Two electrons in LiHe₄⁹⁺, with neighbouring nuclei 0.4 bohr apart

Nuclei of charges 3, 2, 2, 2 and 2 are fixed at the apex and then round the base of a square pyramid with all edges 0.4 bohr. In atomic units and in the continuum, an electron has h = −∇²/2 − Σ Zₖ/rₖ. Bound the lowest level E of H = h₁ + h₂ + 1/r₁₂.

Final and intermediate bounds are rounded outwards (lower ones down, upper ones up). Gaps come from the printed bounds.

1. The united atom. Sharing the kinetic energy and the repulsion as 3/11, 2/11, 2/11, 2/11, 2/11 makes H an average of ions of charge 11. Their bare ground state has ⟨r₁₂⟩ = 35/176, so Bazley's projection gives E ≥ −121 + min(176/35, 363/8) = −4059/35 ≥ −115.98.

2. The two lowest levels e₁ and e₂ of h. With K = (κ² − ∇²)/2, each 1/rₖ is K/κ on e^(−κrₖ) and at most K/(2κ) on its K-orthogonal complement (Coulomb Sturmians). In K's inner product their normalized overlap is S = (1 + κd)e^(−κd) at distance d. So h's nth level is at least −κ²/2 if Σ Zₖ + λₙ ≤ 2κ, where λₙ is the nth largest eigenvalue of SₖₗZₗ.
At κ = 7.49, S is at most 0.1998 (d = 0.4) and 0.0757 (d = 0.4√2), and λ₁ is at most the largest row sum with the weights 1, 0.6, 0.6, 0.6, 0.6:
nucleus 1: 3 + 4.8·0.1998 ≤ 3.960
nuclei 2, 3, 4 and 5: 2 + (5.4·0.1998 + 1.2·0.0757)/0.6 ≤ 3.950
As 11 + 3.960 ≤ 2·7.49, e₁ ≥ −7.49²/2 ≥ −28.06.
At κ = 6.62, S, rounded up by less than 0.001, is 0.259 and 0.113, and by interlacing λ₂ is at most the largest absolute row sum after subtracting 0.258 from every S:
nucleus 1: 3·0.742 + 8·0.001 = 2.234
nuclei 2, 3, 4 and 5: 2·0.742 + 7·0.001 + 2·0.146 = 1.783
As 11 + 2.234 ≤ 2·6.62, e₂ ≥ −21.92. Without repulsion, E ≥ −2·28.06 = −56.12.

3. Projecting on the unknown orbital. With Δ = e₂ − e₁, the dipole sum rule limits each coordinate's variance in h's ground state to 1/(2Δ), so ⟨r₁₂⟩ ≤ √(3/Δ) for two electrons in it. Bazley's bound 2e₁ + min(√(Δ/3), Δ) rises with both levels, so their lower bounds may stand in.
E ≥ −2·28.06 + min(√(6.14/3), 6.14) ≥ −54.69.

4. A trial state. Put both electrons in (1 + s)e^(−s) at the centre of charge, with s = 6r. Its kinetic energy is (3/14)·6², its self-repulsion is (5373/12544)·6, and its potential is 6·v(s), with v = 1/s − (1/s + 19/14 + 5s/7 + s²/7)e^(−2s).
Charge 3 at distance 0.4√(32/121): s ≤ 1.2343 and v ≥ 0.53348.
Charge 8 at distance 0.4√(65/121): s ≤ 1.7591 and v ≥ 0.46100.
So E ≤ (3/7)·6² − 12·(3·0.53348 + 8·0.46100) + (5373/12544)·6 ≤ −45.46.

Result: −54.69 ≤ E ≤ −45.46. Relative to the trial state's total binding, 45.46, the gaps are 155% (united atom), 23.4% (no repulsion) and 20.3% (sum rule). A Gaussian basis gives e₁ ≈ −24.71 and e₂ ≈ −13.63 (uncertified), with which step 3 would give −47.50.

Second case. Nuclei of charges 3, 2, 2, 2 and 2 are fixed at the apex and then round the base of a square pyramid with all edges 0.6 bohr.

1. The united atom. As in the last case.

2. The two lowest levels e₁ and e₂ of h.
At κ = 7.09, S is at most 0.0747 (d = 0.6) and 0.0172 (d = 0.6√2), and λ₁ is at most the largest row sum with the weights 1, 0.27, 0.27, 0.27, 0.27:
nucleus 1: 3 + 2.16·0.0747 ≤ 3.162
nuclei 2, 3, 4 and 5: 2 + (4.08·0.0747 + 0.54·0.0172)/0.27 ≤ 3.164
As 11 + 3.164 ≤ 2·7.09, e₁ ≥ −7.09²/2 ≥ −25.14.
At κ = 6.71, S, rounded up by less than 0.001, is 0.090 and 0.023, and by interlacing λ₂ is at most the largest absolute row sum after removing nucleus 1:
nuclei 2, 3, 4 and 5: 2 + 4·0.090 + 2·0.023 = 2.406
As 11 + 2.406 ≤ 2·6.71, e₂ ≥ −22.52. Without repulsion, E ≥ −2·25.14 = −50.28.

3. Projecting on the unknown orbital.
E ≥ −2·25.14 + min(√(2.62/3), 2.62) ≥ −49.35.

4. A trial state. Put both electrons in (1 + s)e^(−s) at the centre of charge, with s = 4.7r. Its kinetic energy is (3/14)·4.7², its self-repulsion is (5373/12544)·4.7, and its potential is 4.7·v(s), with v = 1/s − (1/s + 19/14 + 5s/7 + s²/7)e^(−2s).
Charge 3 at distance 0.6√(32/121): s ≤ 1.4503 and v ≥ 0.50347.
Charge 8 at distance 0.6√(65/121): s ≤ 2.0669 and v ≥ 0.42088.
So E ≤ (3/7)·4.7² − 9.4·(3·0.50347 + 8·0.42088) + (5373/12544)·4.7 ≤ −34.36.

Result: −49.35 ≤ E ≤ −34.36. Relative to the trial state's total binding, 34.36, the gaps are 238% (united atom), 46.3% (no repulsion) and 43.6% (sum rule). A Gaussian basis gives e₁ ≈ −18.96 and e₂ ≈ −12.05 (uncertified), with which step 3 would give −36.40.